Bounds on the magnetization of the extended Hubbard model on the chain at n = 2/3

Spin-½ electrons move on an infinite one-dimensional lattice. The bonds are j–(j+1). Each site has two bonds.

  H = Σ_bonds [−t T_ij + V n_i n_j] + Σ_sites U d_i,

with T_ij = Σ_σ (c†_iσ c_jσ + h.c.), n_i = n_i↑ + n_i↓ and d_i = n_i↑ n_i↓. Here t = 1, V = −0.5 and U = 4. There are n = 2/3 electrons per site. Let m be twice the total Sᶻ per site, and e(m) the lowest energy per site at that m. How large can m be in a ground state, with and without a field term −b m?

Bounds are rounded outwards (lower ones down, upper ones up), the lines' intercepts down and trial values Φ up. Percentages come from the printed numbers, and the percentage of saturation is rounded up.

Lower bounds come from Anderson's argument. In a symmetry-averaged state equivalent terms have equal means, so one cell of H − μ Σ n_i − 2bSᶻ has the same mean as any cluster operator h with the same total coefficient for each type of term. That mean is at least the lowest level of h over all particle numbers. The coefficients are optimized on the sites 0 1 2 3, and then on 0 1 2 3 4 5 6, there with T_ij and S_i·S_j allowed on further pairs (S_i the spin at i), in 4 s a point. Upper bounds are from matrix-product states of bond dimension up to 56. The gap between the two is given relative to the energy 0.7731 that the lowest trial state gains over uncorrelated sites, filled at random so as to minimize just the on-site terms. These have energy −0.2222.

At m = 1/6, with sites numbered from 1 as listed, the coefficients on four sites, at μ = −0.8 and b = 0.21, round to
  h = −0.54(T_12 + T_34)/2 − 0.46 T_23 + 1.03(d_1 + d_4)/2 + 2.97(d_2 + d_3)/2 − 0.24(n_1 n_2 + n_3 n_4)/2 − 0.26 n_2 n_3 + 0.18(n_1 + n_4)/2 + 0.62(n_2 + n_3)/2 − 0.02(Sᶻ_1 + Sᶻ_4)/2 − 0.4(Sᶻ_2 + Sᶻ_3)/2.
With 0, 1, 2, … electrons the lowest levels are about 0.00, −0.40, −0.552, −0.552, −0.41, 0.10, 0.72, 1.95, 3.60. The proved minimum gives e ≥ −0.5524 − 0.8 × 2/3 + 0.21 × 1/6 ≥ −1.0508. Keeping more decimals of the minimum gives −1.0507.

At m = 1/2, the coefficients on four sites, at μ = −0.57 and b = 0.65, round to
  h = −0.52(T_12 + T_34)/2 − 0.48 T_23 + 0.9(d_1 + d_4)/2 + 3.1(d_2 + d_3)/2 − 0.2(n_1 n_2 + n_3 n_4)/2 − 0.3 n_2 n_3 + 0.16(n_1 + n_4)/2 + 0.41(n_2 + n_3)/2 − 0.38(Sᶻ_1 + Sᶻ_4)/2 − 0.92(Sᶻ_2 + Sᶻ_3)/2.
The levels are about 0.00, −0.62, −0.828, −0.828, −0.73, −0.29, 0.32, 1.42, 3.14. The proved minimum gives e ≥ −0.8283 − 0.57 × 2/3 + 0.65 × 0.5 = −0.8833. A separate certificate, not shown, has less rounded coefficients, and its own minimum over all particle numbers gives −0.8815.

The table's other lower bounds, including all those on 7 sites, come from separate certificates that are not shown. Unless stated otherwise, what follows uses the better lower bound in each row. Full polarization is m = 2/3. Each certificate holds at every m, as a line of slope b below e(m).
m | lower bound, 4 sites | lower bound, 7 sites | upper bound | gap | the better bound's line
0 | −1.0659 | −1.0214 | −0.9953 | 3.4% | −1.0214
1/6 | −1.0507 | −1.0013 | −0.9748 | 3.4% | −1.0412 + 0.239m
2/9 | −1.0307 | −0.9847 | −0.9597 | 3.2% | −1.0621 + 0.348m
1/3 | −0.9874 | −0.9413 | −0.9190 | 2.9% | −1.085 + 0.431m
4/9 | −0.9176 | −0.8866 | −0.8664 | 2.6% | −1.1244 + 0.535m
1/2 | −0.8815 | −0.8549 | −0.8366 | 2.4% | −1.1599 + 0.61m
2/3 | −0.7701 | −0.7499 | −0.7375 | 1.6% | –
At full polarization any large enough b will do, so no line is listed.

Without a field, no line may lie above a trial energy at the ground state's m. Here the state with m = 0 reaches −0.9953, so m ≤ (−0.9953 + 1.0621)/0.348 ≤ 0.20. That is 30% of saturation at most. By convexity and spin reversal e(0) is the minimum, so full polarization costs at least −0.7499 + 0.9953 = 0.2454 and at most −0.7375 + 1.0214 = 0.2839 per site. To beat the state with m = 4/9, saturation needs b ≥ (−0.7499 + 0.8664)/(2/9) ≥ 0.524.

In a field, m minimizes e − bm. A line a + sm and a trial value Φ of e − bm then require a + (s − b)m ≤ Φ.
  At b = 0.1 the state with m = 0 reaches −0.9953, so m ≤ (−0.9953 + 1.0621)/(0.348 − 0.1) ≤ 0.27.
  At b = 0.2 the state with m = 1/6 reaches −1.0081, so m ≤ (−1.0081 + 1.0850)/(0.431 − 0.2) ≤ 0.34.
  At b = 0.4 the state with m = 1/3 reaches −1.0523, so m ≥ (−1.0523 + 1.0214)/(0 − 0.4) ≥ 0.07 and m ≤ (−1.0523 + 1.1599)/(0.61 − 0.4) ≤ 0.52.
  At b = 0.5 the state with m = 4/9 reaches −1.0886, so m ≥ (−1.0886 + 1.0412)/(0.239 − 0.5) ≥ 0.18 and m ≤ (−1.0886 + 1.1599)/(0.61 − 0.5) ≤ 0.65.

Convexity also brackets the field that holds a given m between chords (lower limits under 0.01 are left out):
  m = 1/6: b ≤ (−0.8664 + 1.0013)/(5/18) ≤ 0.49
  m = 2/9: b ≥ (−0.9847 + 0.9953)/(2/9) ≥ 0.04 and b ≤ (−0.8664 + 0.9847)/(2/9) ≤ 0.54
  m = 1/3: b ≥ (−0.9413 + 0.9748)/(1/6) ≥ 0.20 and b ≤ (−0.7375 + 0.9413)/(1/3) ≤ 0.62
  m = 4/9: b ≥ (−0.8866 + 0.9597)/(2/9) ≥ 0.32 and b ≤ (−0.7375 + 0.8866)/(2/9) ≤ 0.68
  m = 1/2: b ≥ (−0.8549 + 0.9190)/(1/6) ≥ 0.38 and b ≤ (−0.7375 + 0.8549)/(1/6) ≤ 0.71